Stark shift of OF₂ at 120 kV/cm

Treat OF₂ as a rigid rotor with principal axes a, b and c, ignoring nuclear spin. Its calculated dipole (B3LYP/def2-TZVPPD) is 0.32 D along the b axis. With no angular momentum about the field, a state is a function of the field's direction n = (x, y, z) in the frame (a, b, c). In GHz, with its rounded rotational constants, a coupling of 0.5034 per D·kV/cm and L = −i n×∇ on the unit sphere,

H = 60.2 L_x² + 10.9 L_y² + 9.23 L_z² − 19.3y.

Bound its lowest eigenvalue E, and how well 120 kV/cm orients the dipole. All claims are about this model, not about experiment.

Bounds, including derived ones and any figure marked "at least", are rounded outwards (lower ones down, upper ones up). Gaps and percentages come from the printed bounds.

The field term alone gives E ≥ −19.3. To use the kinetic energy, take Barta's bound E ≥ min Hψ/ψ with ψ = exp(k·n). The linear part of this local energy is (69.43k_y − 19.3)y, when k_x = k_z = 0, and the rest is −60.2(n×k)_x² − 10.9(n×k)_y² − 9.23(n×k)_z². Cancelling the linear part, with k ≈ (0, 0.278, 0), proves E ≥ −4.66. The better choice k = (0, 0.24, 0) has

Hψ/ψ ≈ −2.637y − 0.532x² − 3.468z².

Add 3.47(x² + y² + z² − 1), which is zero, and complete the squares:

2.938x² + 3.47(y − 0.3799)² + 0.00248z² − 3.971.

Done in exact fractions, this gives E ≥ −3.98.

From above, k = (0, 0.27, 0) has |⟨n⟩| = coth 2|k| − 1/(2|k|) = 0.1765952, with |k| = 0.2700000, and energy (0.1765952/0.2700000)(34.715·0.27² − 19.3·0.27). Hence E ≤ −1.7530.

For a convergent ladder, keep the spherical harmonics up to J, and within the rest replace the field term by its minimum, −19.3. That lowers H and leaves only shell J + 1 coupled; higher shells lie above 9.23(J + 2)(J + 3) − 19.3. At J = 0 the coupled levels solve E = −19.3²/[3(50.13 − E)], the rest of shell 1 lies at 0.83 and 51.80, and the bound is the least of all these.

J | lower | Ritz (upper) | gap/|E| | time
0 | −2.4 | 0 | 136% | 5 ms
1 | −1.767 | −1.744 | 1.3% | 6 ms
2 | −1.761460 | −1.761366 | 0.0053% | 5 ms
3 | −1.7614490 | −1.7614488 | 1.1×10⁻⁵% | 6 ms

So the exponentials miss E by 126% from below and 0.48% from above, and the ladder passes them at J = 0 and J = 2. Second-order perturbation theory, −(19.3²/69.43)/3 = −1.7883, is too low by at least 0.026. Harmonic libration about the field, with quanta 18.88 and 48.20, gives half their sum less 19.3, or 14.24, too high by at least 16.

E is concave in the field, and its slope against the relative field is −19.3⟨cos⟩, for the angle between dipole and field. At 118.8 and 121.2 kV/cm it is at least −1.72691 and −1.79632, against at most −1.76144 midway. So (−1.72691 + 1.76144)/0.01 ≤ 19.3⟨cos⟩ ≤ (−1.76144 + 1.79632)/0.01, and for OF₂ ⟨cos⟩ lies in [0.1789, 0.1808]. The next eigenvalue of this H, 20.13 above E without a field, lies in [19.28558, 19.28560] by the last row's matrices, which is 21.0470 to 21.0471 above it.

Gaps and ratios use the printed bounds unless stated. Intermediate decimals and uncertified values are each rounded from full precision. The comparisons with E use the table's best bounds, which are tighter than the worked exponentials'.